Delsarte–Yudin and Cohn–Woo three-point bounds for 34 particles on the sphere S¹¹ with the Gaussian core exp(−2.5r²)

N = 34 classical particles lie on the unit sphere in ℝ¹², and r is the chord between two. The energy E sums exp(−2.5r²) over all 561 pairs, and E₀ is its minimum.

Bounds are rounded outwards (lower ones down, upper ones up). The percentages that pairs and triples leave or close come from the printed bounds.

With t = x·y = 1 − r²/2, a pair has f(t) = exp(5t − 5). The zonal polynomials of S¹¹ are P₁ = t, P₂ = (12t² − 1)/11, P₃ = (14t³ − 3t)/11, P₄ = (224t⁴ − 84t² + 3)/143, … By the addition theorem, each structure factor S_k = 1 + (1/17) Σ_pairs P_k(t) is a sum of squares. For h = Σ c_k P_k,
E = 578 c₀ − 17 h(1) + Σ_pairs (f − h) + 17 Σ_(k≥1) c_k S_k,
so E₀ ≥ 578 c₀ − 17 h(1) if h ≤ f and c₁, c₂, … ≥ 0.

Where should h touch f? The uniform moments are ⟨t^j⟩ = 0, 1/12, 0, 1/56, … If S₁ to S_m vanished, a particle's 33 partners would have Σ t^j = 34⟨t^j⟩ − 1 = −1, 11/6, −1, −11/28, … up to j = m. Rule m, the Gauss or Radau quadrature for these sums, puts w partners at each root t of a polynomial. As f's derivatives are nonnegative, its Hermite interpolant there is an h ≤ f. Each has c_k ≥ 0, and proves E₀ ≥ 17 Σ w f. The last column is the rule's own 1 + Σ w P_(m+1)(t), which no real configuration can make negative. All entries are calculated from the unrounded t and w.
m | polynomial | t (w) | f(t) | lower bound | S_(m+1)
1 | 33t + 1 | −1/33 (33) | 0.005791 | 3.24 | −2.0
2 | (t + 1)(192t − 5) | −1 (1.81), 0.026 (31.19) | 4.540×10⁻⁵, 0.007675 | 4.070 | −1.0
3 | 126t² + 66t − 5 | −0.591 (4.89), 0.067 (28.11) | 0.0003510, 0.009426 | 4.534 | 1.5
At m = 4, the rule has a root outside (−1, 1). Rule 3 has S₅ = 1.3, S₆ = 0.74, S₇ = 0.95, S₈ = 1.1, S₉ = 1.0, and nothing negative up to k = 16, so by duality those degrees add nothing.

For an explicit h of degree 3, round the nodes to −0.6, −0.6, 0.1, 0.1 (doubled where h is tangent). Calculated unrounded and shown to 6 decimals, f's divided differences are
order 0: 0.000335, 0.000335, 0.011109, 0.011109
order 1: 0.001677, 0.015391, 0.055545
order 2: 0.019591, 0.057363
order 3: 0.053961
h = 0.000335 + 0.001677(t + 0.6) + 0.019591(t + 0.6)² + 0.053961(t + 0.6)²(t − 0.1)
= 0.006452 + 0.038137t + 0.078947t² + 0.053961t³
= 0.013031 + 0.0497 P₁ + 0.072369 P₂ + 0.042398 P₃.
Here f − h = (t + 0.6)²(t − 0.1)² f⁽⁴⁾(ξ)/24 ≥ 0, h(1) = 0.1775 and E₀ ≥ 4.51.

Could real particles follow rule 3? Call its shells A, B. The polynomials ℓ_a = Σ ℓ_ak P_k that are 1 on shell a and 0 on the others are 0.102 − 1.5195 P₁, 0.898 + 1.5195 P₁. Sums of their products would be uniform averages, so a pair in shell c, at t, would carry 34 Σ ℓ_ak ℓ_bk P_k(t)/n_k − ℓ_a(1)δ_bc − ℓ_b(1)δ_ac triangles with the other sides a and b, where n_k = 1, 12 counts harmonics. The table uses the unrounded t and ℓ.
ab on c | Gram determinant | count
AA on A | −0.46 | −0.677
AB on A | 0.344 | 4.564
BB on A | 0.636 | 23.55
AA on B | 0.344 | 0.793
AB on B | 0.636 | 4.093
BB on B | 0.987 | 23.02
The count is negative for AA on A. About one particle, each of its B partners would see others at azimuthal cosines −0.598 (×4.093), 0.063 (×23.02), so (from the unrounded values) their structure factors on S¹⁰ would start 0, 0, 0.17, 1.52, 1.3, 0.73.

For three distinct particles x, y, z let u = x·y, v = x·z, p = y·z − uv and q = (1 − u²)(1 − v²). The zonal polynomials of the azimuths about x become Q₀ = 1, Q₁ = p, Q₂ = (11p² − q)/10, Q₃ = (13p³ − 3pq)/10, Q₄ = (65p⁴ − 26p²q + q²)/40, Q₅ = (17p⁵ − 10p³q + pq²)/8, … Averaged over triples, M_k[i, j] = 32⟨u^i v^j Q_k⟩ + ⟨u^(i+j) (1 − u²)^k⟩ is positive semidefinite, by the same addition theorem, and the Gram determinant requires q ≥ p². A semidefinite program adds this up to total degree D, and interval arithmetic verifies its bound.
D | moments | nearest shells t (w) with w > 0.06, uncertified | lower bound | seconds
6 | 22 | −1 (0.2), −0.57 (4.7), 0.02 (10.3), 0.09 (17.9) | 4.574 | 0.1
8 | 40 | −0.69 (2.6), −0.32 (3.9), 0.08 (26.4), 0.54 (0.1) | 4.693 | 0.8
10 | 66 | −1 (0.1), −0.66 (2.5), −0.43 (1.9), −0.04 (13.2), 0.13 (15.3) | 4.7366 | 0.5
12 | 101 | −0.96 (0.1), −0.59 (4.1), −0.2 (0.5), −0.0004 (18.2), 0.16 (10.1) | 4.7462 | 3.8
14 | 146 | −1 (0.1), −0.58 (4.3), 0 (18.8), 0.17 (9.8) | 4.7468 | 8.3
16 | 203 | −1 (0.1), −0.58 (4.3), 0 (18.8), 0.17 (9.8) | no gain | 12

The best of 1000 numerical descents has, numerically, 3 kinds of site (20 + 10 + 4), with t from −0.771 to 0.215. Its verified energy gives 4.7468 ≤ E₀ ≤ 4.8081. Pairs alone leave 5.7% of the upper bound. Triples close 14.6% of that at D = 6, 58.0% at D = 8, 73.9% at D = 10, 77.4% at D = 12, 77.6% at D = 14 and 77.6% at D = 16, leaving 1.3%.

At D = 8 the gain over pairs (uncertified) falls to 41% without M₀, 25% without M₁ and 68% without M₂. It stays above 95% without any one of q ≥ p², M₃ and M₄. At D = 16, S₁ to S₅ are 0, 0.0045, 0.12, 1.6, 1.1 in the relaxed optimum (where 0 means under 10⁻⁴) and 3.4×10⁻⁵, 0.0051, 0.14, 1.6, 1.1 in the trial. On the trial, the certificate's slack comes from penalized triangles (74%), M₂ (12%), M₁ (10%) and smaller terms (4%). No pair's slack can exceed the gap, so interval bounds on it show that a ground state has every r ≥ 0.03.